Rydberg blockade on a king's graph with vacancies (12 atoms), at detuning Δ = 2

12 atoms sit on a square grid of spacing 1 (dots are empty):
  1  2  .  .
  3  4  .  5
  6  7  8  .
  9 10 11 12
A radius of 1.6 blockades 25 pairs. No such pair may be doubly excited. In units of half the Rabi frequency, H = −Σ σˣᵢ − Δk on the allowed configurations, where k counts excited atoms and Δ = 2. Bound the lowest energy E₀.

Bounds, including those on Hψ/ψ, ⟨k⟩ and the cliques' levels, are rounded outwards (lower ones down, upper ones up). Widths come from the printed bounds.

Keeping the blockade only inside the cliques {1,2,3,4}, {5}, {6,7,9,10}, {8,11,12} enlarges the space, which can only lower the energy. Each clique is then a superatom whose drive grows as √size, with lowest level −(2 + √(4 + 4×4))/2 > −3.237, −(2 + √(4 + 4×3))/2 = −3 and −(2 + √(4 + 4×1))/2 > −2.415, so E₀ ≥ −2×3.237 − 3 − 2.415 = −11.889.

Off-diagonal elements are ≤ 0, so E₀ ≥ min Hψ/ψ for any ψ > 0 (Barta). The N(k) configurations with k excitations leave at most F(k) atoms free to be excited. Take ψ = 0.81ᵏ. Then Hψ/ψ (last column) is lowest for an excited set that leaves the most free:
k | N | such a set | its free atoms | F | −k/0.81 − 2k − 0.81F ≥
0 | 1 | {} | {1…12} | 12 | −9.72
1 | 12 | {5} | {1,2,3,4,6,7,9,10,11,12} | 10 | −11.34
2 | 41 | {5,12} | {1,2,3,4,6,7,9,10} | 8 | −12.95
3 | 49 | {1,5,12} | {6,7,9,10} | 4 | −12.95
4 | 18 | {1,5,6,11} | {} | 0 | −12.94
So this ψ gives E₀ ≥ −12.95. From above, ψ = 1.4ᵏ weights the rows by N×1.96ᵏ ≈ 1, 23.5, 158, 369, 266. The unrounded weights give ⟨k⟩ ≥ 3.071, so E₀ ≤ −(2 + 2/1.4)⟨k⟩ ≤ −10.52.

Now let ψ be any function of k. Barta gives E₀ ≥ −12.84 if every ratio r(k) = ψ(k+1)/ψ(k) has F(k)r(k) ≤ 12.84 − 2k − k/r(k−1). Rounding each down:
  r(0) = 12.84/12 → 1.07
  r(1) = (12.84 − 2 − 1/1.07)/10 → 0.99
  r(2) = (12.84 − 4 − 2/0.99)/8 → 0.852
  r(3) = (12.84 − 6 − 3/0.852)/4 → 0.829
and finally 12.84 − 8 − 4/0.829 ≈ 0.015 ≥ 0. This is a tridiagonal eigenproblem with squared off-diagonals (k+1)F(k) = 12, 20, 24, 16. Rayleigh's upper bound replaces F(k) by its mean (k+1)N(k+1)/N(k), giving 12, 2²×41/12 ≈ 13.7, 3²×49/41 ≈ 10.8, 4²×18/49 ≈ 5.88.

Or each excited atom brings its own factor:
atoms | neighbours | factor | true occupation ≈
5 | 5: {8} | 2.15 | 0.85
12 | 12: {8,11} | 1.4 | 0.65
1, 2 | 1: {2,3,4} | 0.81 | 0.26
9 | 9: {6,7,10} | 0.83 | 0.37
11 | 11: {7,8,10,12} | 1.31 | 0.15
3 | 3: {1,2,4,6,7} | 0.81 | 0.10
6 | 6: {3,4,7,9,10} | 0.83 | 0.12
10 | 10: {6,7,8,9,11} | 0.8 | 0.17
4 | 4: {1,2,3,6,7,8} | 0.81 | 0.10
8 | 8: {4,5,7,10,11,12} | 0.31 | 0.002
7 | 7: {3,4,6,8,9,10,11} | 0.8 | 0.07
Of the 121 configurations, none is worse than the first of these three:
  {5,12} excited, {1,2,3,4,6,7,9,10} free: −4 − 1/2.15 − 1/1.4 − 4×0.81 − 2×0.83 − 2×0.8 ≥ −11.680
  {5} excited, {1,2,3,4,6,7,9,10,11,12} free: −2 − 1/2.15 − 4×0.81 − 2×0.83 − 2×0.8 − 1.31 − 1.4 ≥ −11.676
  {1,5,12} excited, {6,7,9,10} free: −6 − 1/0.81 − 1/2.15 − 1/1.4 − 2×0.83 − 2×0.8 ≥ −11.674
So E₀ ≥ −11.680, against −12.95 with one factor.

Barta's and Rayleigh's bounds, each optimized separately, with parameters counted after symmetry and widths relative to the 3.1863 that driving provably gains below −8:
  ψ(k), from the two tridiagonal eigenvalues (4 parameters): [−12.8333, −10.5660], 71%
  a factor per excited atom (11 parameters): [−11.6679, −11.1441], 16%
  × a function of k (14 parameters): [−11.6108, −11.1460], 15%
  × a factor per free atom (21 parameters): [−11.3106, −11.1836], 4.0%
  × pair factors at distance 2 in the blockade graph (39 parameters): [−11.2844, −11.1841], 3.1%
  eigenvector (all 121 configurations): [−11.1864, −11.1863]

Eigenvectors also give E₀ ≥ −10.4218 at Δ = 1.75 and −11.9765 at 2.25. By concavity in Δ, the ground state's ⟨k⟩ lies between 4(11.1863 − 10.4218) = 3.058 and 4(11.9765 − 11.1863) = 3.1608. So a measurement finds one of the 18 maximum independent sets with probability ≥ ⟨k⟩ − 3 ≥ 0.058 (numerically 0.37).